Temple and Schur bounds for Cu₂Ni₂ as a butterfly

Sites 1, 4 are Cu²⁺ (s = 1/2); sites 2, 3 are Ni²⁺ (s = 1). H = Σ J Sᵢ·Sⱼ over 5 bonds (model values, cm⁻¹):
J = 70 on 2–4
J = 60 on 1–3
J = 40 on 1–2
J = 20 on 2–3
J = 10 on 1–4
Bound E(S), the lowest energy of total spin S, and find the ground state's spin.

Bounds are rounded outwards (lower ones down, upper ones up), and the squared elements w and the terms of Schur's sum are rounded up. Errors and differences come from the printed numbers.

With S(…) summing spins, H is H₀ = 60 S₁·S₃ + 70 S₂·S₄ + 20 S(1,3)·S(2,4) plus V = 20 S₁·S₂ − 10 S₁·S₄ − 20 S₃·S₄. If S(1,3) and S(2,4) have spins a and b, H₀ has Kambe's levels ε = 20 a(a+1) + 25 b(b+1) + 10 S(S+1) − 178.75. Piece by piece,
  20 S₁·S₂ ≥ −20×(1/2)×(1 + 1) = −20
  −10 S₁·S₄ ≥ −10×(1/2)×(1/2) = −2.5
  −20 S₃·S₄ ≥ −20×1×(1/2) = −10
So V ≥ −20 − 2.5 − 10 = −32.5.

By Weyl, a sector's nth level is at least its nth ε − 32.5; ρ is this bound for n = 2. Its first Kambe state has ⟨H⟩ = η ≥ E, where each bond of V adds J × projection factors × the dot product of the groups it joins. V's squared elements w to other states follow from 6j symbols, and only nonzero ones are listed. Temple gives E ≥ η − Σw/(ρ − η) if η < ρ. The Schur complement gives E ≥ L if L < ρ and Σ w/(ε − 32.5 − L) ≤ η − L.

S = 1, 4 multiplets: (a, b) = (1/2, 1/2) at ε = −125, (3/2, 1/2) at −65, (1/2, 3/2) at −50, (3/2, 3/2) at 10.
  η = −125 + 20×(−1/3)×(4/3)×(1/4) − 10×(−1/3)×(−1/3)×(1/4) − 20×(4/3)×(−1/3)×(1/4) = −2255/18, between −125.278 and −125.277, and ρ = −97.5.
  To (3/2, 1/2) at −65: w = (4×20 + 10 − 20)²×2/81 < 121
  To (1/2, 3/2) at −50: w = (20 + 10 − 4×20)²×2/81 < 61.73
  To (3/2, 3/2) at 10: w = (20 + 10 − 20)²×10/81 < 12.35
  Temple: E ≥ −125.278 − 195.08/27.777 ≥ −132.31.
  Schur: L = −130.37 works, as 121/32.87 + 61.73/47.87 + 12.35/107.87 ≤ 3.682 + 1.29 + 0.115 = 5.087 ≤ 5.092.

S = 0, 2 multiplets: (a, b) = (1/2, 1/2) at ε = −145, (3/2, 3/2) at −10.
  η = −145 + 20×(−1/3)×(4/3)×(−3/4) − 10×(−1/3)×(−1/3)×(−3/4) − 20×(4/3)×(−1/3)×(−3/4) = −865/6, between −144.167 and −144.166, and ρ = −42.5.
  To (3/2, 3/2) at −10: w = (20 + 10 − 20)²×2/9 < 22.23
  Temple: E ≥ −144.167 − 22.23/101.666 ≥ −144.39.
  Schur: L = −144.39 works, as 22.23/101.89 ≤ 0.219 ≤ 0.223.

Diagonalization certifies −128.6580 ≤ E(1) ≤ −128.6579. Errors from that upper end, relative to η − E ≈ −125.277 + 128.6579 = 3.3809, with Schur and Ritz keeping the lowest Kambe states exactly:
  Weyl: ≥ −157.5 (853%)
  Temple: ≥ −132.31 (108%)
  1 state: ≥ −130.37 (51%), ≤ −125.277 (100%)
  2 states: ≥ −129.31 (19%), ≤ −127.97 (20%)
  3 states: ≥ −128.6662 (0.25%), ≤ −128.635 (0.68%)
With the true second level, about −83.66, in place of ρ, Temple's formula would give −125.277 − 195.08/41.617 ≈ −129.96, an error of 39%.

For other spins Weyl gives E(2) ≥ −57.5 from (3/2, 1/2), E(3) ≥ 77.5 from (3/2, 3/2). So S = 0 is lowest, by between −128.658 + 144.166 = 15.508 and −128.6579 + 144.39 = 15.7321 cm⁻¹.